The spinless Salpeter equation for a particle of mass 5 in a power-law potential

In the continuum in three dimensions (ħ = c = 1), H = √(p² + 25) + V(r), with V = r. Bound the lowest level E for ℓ = 0, 1 and 2. Gaps are relative to the kinetic energy, without the rest mass.

Bounds are rounded outwards (lower ones down, upper ones up). Gaps and other percentages come from the printed numbers.

Two local substitutes for the root give lower bounds. One is Herbst's inequality, which in the sector ℓ is |p| ≥ C/r with C = 2Γ(ℓ/2 + 1)²/Γ(ℓ/2 + ½)². It's applied after √(p² + 25) ≥ s|p| + 5√(1 − s²) for any s in [0, 1]. The other uses that the square root is operator monotone: for any φ(r), 25 + p² ≥ M = 25 + φ′ + (2ℓ + 2)φ/r − φ², so H ≥ V + √M if M ≥ 0. From above, the root lies below each tangent (25 + p² + μ²)/(2μ), which gives a Schrödinger operator, and Ritz's method can take it exactly in momentum space. All bounds are proved in interval arithmetic. Brackets show the gap to the best bound on the other side.

For ℓ = 0, where the kinetic energy is about 0.368 (uncertified):
- With C = 2/π and s = 0.29, V + 0.29C/r ≥ 0.8593, with its minimum at r ≈ 0.43, and the mass adds about 4.7851, so E ≥ 5.644 (114%).
- φ = 3.82r e^(−0.5r) gives M = 25 + 11.46e^(−0.5r) − 1.91r e^(−0.5r) − 14.5924r²e^(−r) and E ≥ 6.038 (7.0%), tightest at r ≈ 0 and 0.88.
- φ = 3.7r e^(−0.5r) + 0.03e^(−10r) gives M = 25 + 11.1e^(−0.5r) − 1.85r e^(−0.5r) − 13.69r²e^(−r) + 0.06e^(−10r)/r − 0.3e^(−10r) − 0.222r e^(−10.5r) − 0.0009e^(−20r) and E ≥ 6.044 (5.3%), tightest at r ≈ 0.11 and 0.77.
- The best φ solves a Klein–Gordon problem: a validated node count shows 25 + p² ≥ max(6.06294 − V, 0)², so E ≥ 6.06294 (0.19%).
- The nonrelativistic tangent μ = 5 adds 5 to the level of p²/10 + V, at most 1.085254, so E ≤ 6.08526 (6.1%).
- The tangent μ = 5.37 adds about 5.012747 to the level of p²/10.74 + V, at most 1.059733, so E ≤ 6.07248 (2.6%).
- The radial function e^(−2.1r) has ⟨V⟩ = 5/7 ≈ 0.714286 and ⟨p²⟩ = 4.41, so Jensen's inequality would put its kinetic term below 5.423099. Its momentum density, ∝ p²/(p² + 4.41)⁴, gives about 5.395330, so E ≤ 6.10962 (13%).
- Polynomials of 4, 6 and 8 terms times e^(−6r) give E ≤ 6.0722064, 6.0636497 and 6.0636478 (1.4 s).
So 6.06294 ≤ E ≤ 6.0636478, a gap of 0.19%. The last Ritz step gained 0.27% of that.

For ℓ = 1, where the kinetic energy is about 0.530 (uncertified):
- With C = π/2 and s = 0.38, V + 0.38C/r ≥ 1.5451, with its minimum at r ≈ 0.77, and the mass adds about 4.6249, so E ≥ 6.170 (67%).
- φ = 3.7r e^(−0.5r) gives M = 25 + 18.5e^(−0.5r) − 1.85r e^(−0.5r) − 13.69r²e^(−r) and E ≥ 6.482 (7.8%), tightest at r ≈ 1.0.
- φ = r e^(−0.5r) + 5r/(2 + r) gives M = 25 + 25/(2 + r) + 5e^(−0.5r) − 0.5r e^(−0.5r) − 5r/(2 + r)² − 25r²/(2 + r)² − 10r²e^(−0.5r)/(2 + r) − r²e^(−r) and E ≥ 6.508 (2.9%), tightest at r ≈ 1.0.
- The best φ gives E ≥ 6.52290 (0.13%).
- The nonrelativistic tangent μ = 5 adds 5 to the level of p²/10 + V, at most 1.560157, so E ≤ 6.56016 (7.0%).
- The tangent μ = 5.53 adds about 5.025398 to the level of p²/11.06 + V, at most 1.508631, so E ≤ 6.53403 (2.1%).
- The radial function r e^(−2.5r) has ⟨V⟩ ≈ 1.0000000 and ⟨p²⟩ = 6.25, so Jensen's inequality would put its kinetic term below 5.590170. Its momentum density, ∝ p⁴/(p² + 6.25)⁶, gives about 5.5639401, so E ≤ 6.56395 (7.7%).
- Polynomials of 4, 6 and 8 terms times r e^(−5r) give E ≤ 6.5236682, 6.5235698 and 6.5235683 (0.9 s).
So 6.52290 ≤ E ≤ 6.5235683, a gap of 0.13%. The last Ritz step gained 0.22% of that.

For ℓ = 2, where the kinetic energy is about 0.672 (uncertified):
- With C = 8/π and s = 0.44, V + 0.44C/r ≥ 2.117, with its minimum at r ≈ 1.1, and the mass adds about 4.48999, so E ≥ 6.606 (47%).
- φ = 4.7r/(1 + r) gives M = 25 + 32.9/(1 + r) − 4.7r/(1 + r)² − 22.09r²/(1 + r)² and E ≥ 6.875 (6.5%), tightest at r ≈ 1.2.
- φ = 2.23r/(1 + r) + 29.27r/(25 + r²) gives M = 25 + 15.61/(1 + r) − 2.23r/(1 + r)² − 4.9729r²/(1 + r)² + 204.89/(25 + r²) − 130.5442r²/((1 + r)(25 + r²)) − 915.2729r²/(25 + r²)² and E ≥ 6.9177 (0.19%), tightest at r ≈ 0.92 and 1.6.
- The best φ gives E ≥ 6.91834 (0.095%).
- The nonrelativistic tangent μ = 5 adds 5 to the level of p²/10 + V, at most 1.971832, so E ≤ 6.97184 (8.0%).
- The tangent μ = 5.67 adds about 5.039586 to the level of p²/11.34 + V, at most 1.890887, so E ≤ 6.93048 (1.8%).
- The radial function r² e^(−2.8r) has ⟨V⟩ = 5/4 ≈ 1.250000 and ⟨p²⟩ = 7.84, so Jensen's inequality would put its kinetic term below 5.730620. Its momentum density, ∝ p⁶/(p² + 7.84)⁸, gives about 5.704937, so E ≤ 6.95494 (5.4%).
- Polynomials of 4, 6 and 8 terms times r² e^(−6r) give E ≤ 6.9299470, 6.9189817 and 6.9189769 (1.2 s).
So 6.91834 ≤ E ≤ 6.9189769, a gap of 0.095%. The last Ritz step gained 0.75% of that.

The step from ℓ = 0 to ℓ = 1 is therefore between 0.4592 and 0.4607.